Closed walks for free fermions on an infinite decorated chain of three sites per cell

Each site has one fermion mode, and the number of particles is free. H is the sum of h over all shifts of the site numbers by multiples of 3. Enclose the ground-state energy per cell, e₀, for
  (a) h = (−c₁†c₃ − 2c₁†c₄ − c₁†c₅ − c₂†c₃ − 2c₃†c₅ + h.c.)
  (b) h = (−c₁†c₃ − c₁†c₄ − c₁†c₅ − c₂†c₃ − 2c₃†c₅ + h.c.)
  (c) h = (−2c₁†c₃ − c₁†c₄ − 2c₁†c₅ − c₂†c₃ − c₃†c₅ + h.c.)
  (d) h = (−2c₁†c₃ − c₁†c₄ − c₁†c₅ − c₂†c₃ − 3c₃†c₅ + h.c.) + c₁†c₁ − c₂†c₂ − c₃†c₃

Bounds, including intermediate ones, are rounded outwards (lower ones down, upper ones up). Percentages come from the rounded numbers as printed.

(a) Let T be the one-particle matrix, with traces per cell. Filling its negative levels gives e₀ = (tr T − S)/2, with S = tr |T|. S is bounded through the traces of powers of T, which are sums over closed walks. Here tr T = 0. Applied to each site's unit vector, T, T² and T³ give the nonzero amplitudes (with × marking repeats)
  site 1: {−2 ×2, −1 ×2}, {2 ×4, 3 ×2, 4 ×2, 10}, {−33 ×2, −17 ×2, −8 ×2, −6 ×6, −4 ×3}
  site 2 (and 3, in another order): {−2, −1 ×2}, {1, 2 ×4, 3, 6}, {−17, −16, −13, −6 ×4, −4 ×2, −3 ×2, −2}
Their squared norms add up to tr T² = 10 + 2·6 = 22, tr T⁴ = 166 + 2·62 = 290 and tr T⁶ = 3148 + 2·912 = 4972. By Hölder's inequality, √((tr T²)³/tr T⁴) ≤ S ≤ √(n tr T²) for n sites. That is √(22³/290) ≤ S ≤ √(3·22), or 6.0594 ≤ S ≤ 8.1241.

By the rows' sums of absolute values, every level has a size x between 0 and 6. Sum over the levels a polynomial that is nonnegative there, and whose only odd power is x:
  (2x − 5)²(6 − x)(x + 11) = −4x⁴ + 339x² − 1445x + 1650, so S ≤ (−4·290 + 339·22 + 1650·3)/1445 ≤ 7.7841
  (x² − 6x + 8)²(x² + 12x + 44) = x⁶ − 48x⁴ + 1200x² − 3456x + 2816, so S ≤ (4972 − 48·290 + 1200·22 + 2816·3)/3456 = 6475/864 ≤ 7.4943
Finally, e₀ = −S/2.

Hence −3.7472 ≤ e₀ ≤ −3.0297, a gap of 24% of the upper bound's depth below the spectrum's mean (at 0). A grid of wavevectors gives −3.644 (uncertified).

(b) Here tr T = 0. Applied to each site's unit vector, T, T² and T³ give the nonzero amplitudes
  site 1: {−1 ×4}, {1 ×4, 2 ×4, 4}, {−10 ×2, −8 ×2, −4 ×5, −2 ×2, −1 ×4}
  site 2 (and 3): {−2, −1 ×2}, {1 ×2, 2 ×4, 6}, {−16, −12, −10, −5, −4 ×3, −2 ×4, −1}
So tr T² = 4 + 2·6 = 16, tr T⁴ = 36 + 2·54 = 144 and tr T⁶ = 420 + 2·590 = 1600. By Hölder's inequality, √(16³/144) ≤ S ≤ √(3·16), or 5.3333 ≤ S ≤ 6.9283.

Now x ≤ 4:
  (x − 2)²(4 − x)(x + 8) = −x⁴ + 44x² − 144x + 128, so S ≤ (−144 + 44·16 + 128·3)/144 = 59/9 ≤ 6.5556
  (x² − 5x + 5)²(x² + 10x + 30) = x⁶ − 35x⁴ + 575x² − 1250x + 750, so S ≤ (1600 − 35·144 + 575·16 + 750·3)/1250 = 6.408
  x(2x − 5)²(4 − x)(36x² + 324x + 845) = −144x⁶ + 4504x⁴ − 56325x² + 84500x, so S ≥ (144·1600 − 4504·144 + 56325·16)/84500 ≥ 5.7162
Finally, e₀ = −S/2.

Hence −3.204 ≤ e₀ ≤ −2.8581, a gap of 12% of the upper bound's depth below the spectrum's mean (at 0). A grid of wavevectors gives −3.093.

(c) Here tr T = 0. Applied to each site's unit vector, T, T² and T³ give the nonzero amplitudes
  site 1: {−2 ×2, −1 ×2}, {1 ×2, 2 ×4, 4 ×2, 10}, {−26 ×2, −23 ×2, −8, −4 ×6, −2 ×2, −1 ×2}
  site 2 (and 3): {−2, −1 ×2}, {1 ×2, 2 ×2, 4 ×2, 6}, {−26, −15, −11, −8 ×3, −5, −4 ×3, −2, −1}
So tr T² = 10 + 2·6 = 22, tr T⁴ = 150 + 2·78 = 306 and tr T⁶ = 2580 + 2·1292 = 5164. By Hölder's inequality, √(22³/306) ≤ S ≤ √(3·22), or 5.8989 ≤ S ≤ 8.1241.

Now x ≤ 6:
  (2x − 5)²(6 − x)(x + 11) = −4x⁴ + 339x² − 1445x + 1650, so S ≤ (−4·306 + 339·22 + 1650·3)/1445 ≤ 7.7398
  (x² − 6x + 7)²(x² + 12x + 43) = x⁶ − 51x⁴ + 1191x² − 3024x + 2107, so S ≤ (5164 − 51·306 + 1191·22 + 2107·3)/3024 ≤ 7.3020
Finally, e₀ = −S/2.

Hence −3.6510 ≤ e₀ ≤ −2.9494, a gap of 24% of the upper bound's depth below the spectrum's mean (at 0). A grid of wavevectors gives −3.466.

(d) Here tr T = −1. Applied to each site's unit vector, T, T² and T³ give the nonzero amplitudes
  site 1: {−2, −1 ×3, 1}, {−2 ×2, 1 ×3, 2, 3 ×3, 6, 8}, {−40, −26, −18 ×2, −10, −8 ×2, −7, −3 ×2, −2, −1 ×3, 3 ×2}
  site 2: {−3, −1 ×3}, {1, 2, 3 ×3, 6, 8, 12}, {−59, −44, −29, −26, −12 ×2, −11, −10, −8, −3 ×2, −1}
  site 3: {−3, −2, −1 ×2}, {2 ×2, 3 ×4, 8, 15}, {−59, −47, −40, −29, −15 ×2, −11, −8, −7, −3 ×2, −2}
So tr T² = 8 + 12 + 15 = 35, tr T⁴ = 142 + 276 + 333 = 751 and tr T⁶ = 3244 + 7526 + 8837 = 19607. By Hölder's inequality, √(35³/751) ≤ S ≤ √(3·35), or 7.5558 ≤ S ≤ 10.2470.

Now x ≤ 7:
  (x − 3)²(7 − x)(x + 13) = −x⁴ + 118x² − 600x + 819, so S ≤ (−751 + 118·35 + 819·3)/600 = 1459/150 ≤ 9.7267
  (x² − 7x + 10)²(x² + 14x + 59) = x⁶ − 68x⁴ + 2211x² − 6860x + 5900, so S ≤ (19607 − 68·751 + 2211·35 + 5900·3)/6860 ≤ 9.2747
Finally, e₀ = (−1 − S)/2.

Hence −5.1374 ≤ e₀ ≤ −4.2779, a gap of 23% of the upper bound's depth below the spectrum's mean (at −1/2). A grid of wavevectors gives −4.886.